Barta's bound for the XXZ model on a 20-site fragment of the honeycomb lattice

For 20 spins 1/2, H = Σ (SᵢˣSⱼˣ + SᵢʸSⱼʸ + 0.5 SᵢᶻSⱼᶻ) over 23 bonds: 1–3, 2–4, 3–4, 3–6, 4–7, 5–6, 5–9, 6–10, 7–8, 7–11, 8–12, 9–13, 10–11, 10–14, 11–15, 12–16, 13–14, 14–17, 15–16, 15–18, 17–18, 17–19, 18–20. Bound the lowest energy E with total Sᶻ = 0, and the step from E to the lowest energy with Sᶻ = 1.

Bounds are rounded outwards (lower ones down, upper ones up) unless marked “about”, and the stars' minima are rounded down. Errors and the step's range come from the printed bounds.

Rotating the sublattice {1,4,6,8,9,11,14,16,18,19} by π about z (Marshall) makes every exchange element −1/2, so E ≥ min Hψ/ψ for any ψ > 0 on the 184,756 configurations with 10 spins down. If a counts antiparallel bonds, ψ = 1 has Hψ/ψ = 2.875 − 0.75a. As a is at most 23 and averages 23×2×10×10/(20×19) = 230/19, −14.375 ≤ E ≤ −6.203.

Take ψ = tᵃ with t = 1.27. Exchanging an antiparallel bond's spins adds −½t^(the change in a) to the diagonal energy. The worst configuration at each a:
a | configurations | down spins of the worst | Hψ/ψ
23 | 2 | {1,4,6,8,9,11,14,16,18,19} | −2.875 − ½(8t⁻² + 4t⁻³ + 11t⁻⁴) ≥ −8.446
21 | 28 | {2,3,5,7,10,12,13,15,18,19} | −2.375 − ½(3 + 2t⁻¹ + 8t⁻² + 2t⁻³ + 6t⁻⁴) ≥ −8.784
20 | 98 | {2,3,6,7,9,12,14,15,18,19} | −2.125 − ½(4 + 2t⁻¹ + 10t⁻² + 2t⁻³ + 2t⁻⁴) ≥ −8.885
19 | 370 | {1,4,5,7,10,12,13,15,18,19} | −1.875 − ½(6 + 4t⁻¹ + 8t⁻² + t⁻⁴) ≥ −9.123
18 | 1252 | {2,3,6,8,9,11,13,16,17,18} | −1.625 − ½(t + 8 + 2t⁻¹ + 5t⁻² + t⁻³ + t⁻⁴) ≥ −9.034
17 | 3728 | {1,2,5,6,7,11,12,13,17,18} | −1.375 − ½(13 + 2t⁻¹ + 2t⁻²) ≥ −9.283
16 | 7462 | {3,4,6,7,9,12,14,15,17,18} | −1.125 − ½(4t² + 4 + 4t⁻¹ + 4t⁻²) ≥ −9.166
15 | 15,616 | {2,3,6,8,9,11,13,15,18,19} | −0.875 − ½(2t³ + 11 + 2t⁻¹) ≥ −9.211
14 | 22,716 | {3…8,13,16,17,18} | −0.625 − ½(2t⁴ + 2t² + 6 + 2t⁻¹ + 2t⁻²) ≥ −9.247
13 | 28,392 | {1,2,6,8,9,10,12,14,17,18} | −0.375 − ½(t⁴ + t³ + 4t² + t + 3 + t⁻¹ + 2t⁻²) ≥ −9.075
12 | 31,278 | {3…8,14,15,17,18} | −0.125 − ½(8t² + 2t + 2) ≥ −8.847
11 | 27,712 | {1,2,5,6,8,10,12,14,17,18} | 0.125 − ½(t⁴ + 2t³ + 6t² + 2) ≥ −9.063
10 | 21,400 | {1,4,5,7,9,11,13,15,16,19} | 0.375 − ½(2t⁴ + 3t³ + 2t² + 3) ≥ −8.412
9 | 13,744 | {1,3,4,7,9,11,13,15,16,19} | 0.625 − ½(3t⁴ + 2t³ + 4t²) ≥ −8.552
8 | 7066 | {2,4,5,7,9,11,13,15,16,19} | 0.875 − ½(3t⁴ + 3t³ + 2t²) ≥ −7.713
7 | 2798 | {1,3,6,8,10,12,14,16,17,19} | 1.125 − ½(3t⁴ + 4t³) ≥ −6.874
6 | 808 | {2,4,7,8,10,11,12,14,17,19} | 1.375 − ½(4t⁴ + t³ + t²) ≥ −5.659
5 | 268 | {5…14} | 1.625 − ½(4t⁴ + t²) ≥ −4.385
4 | 12 | {1…7,9,10,11} | 1.875 − ½(2t⁴ + t³ + t²) ≥ −2.558
3 | 6 | {1…6,9,10,13,14} | 2.125 − ½(3t⁴) ≥ −1.778
So E ≥ −9.283. Raising t worsens the row a = 14, and lowering it a = 17. Numerically, those values of a hold 10% and 18% of the true state's weight.

For comparison, a star of d bonds with Sᶻ = m has its lowest level at −Δ/4 − ½√((d+1)²/4 + (Δ² − 1)m²) if |m| ≤ (d − 1)/2, where Δ = 0.5 is the zz coupling. Its polarized states, at Δd/4, lie higher. H is the sum of the stars of 1, 2 and 3 bonds around {1,4,6,8,9,11,14,16,18,19}, with the minima −0.125 − 2/4, −0.125 − ½√(1.5² − 0.75×0.5²) and −0.125 − 4/4, so E ≥ −2×0.625 − 3×0.844 − 5×1.125 = −9.407.

The eigenvector certifies −8.01770 ≤ E ≤ −8.01769. Barta's and Rayleigh's bounds, each optimized, with parameters counted after symmetry and errors relative to that upper end:
  tᵃ (1 parameter, 0.4 s): −9.278 (16%) and −7.614 (5.0%)
  a factor per bond (7 parameters, 0.4 s): −8.797 (9.7%) and −7.766 (3.1%)
  + pairs at distance 2 (17 parameters, 0.7 s): −8.562 (6.8%) and −7.891 (1.6%)
  + all pairs (50 parameters, 3 s): −8.331 (3.9%) and −7.979 (0.48%)
Rayleigh's best t is about 1.392, and at its unrounded value Barta's bound is about −11.6.

With 9 spins down, such functions give [−8.214, −7.823]. So by them alone the step lies between −8.214 + 7.979 = −0.235 and −7.823 + 8.331 = 0.508, which doesn't even show its sign. That sector's eigenvector certifies [−7.85189, −7.85188], and the two eigenvectors narrow the difference to [0.1658, 0.16582].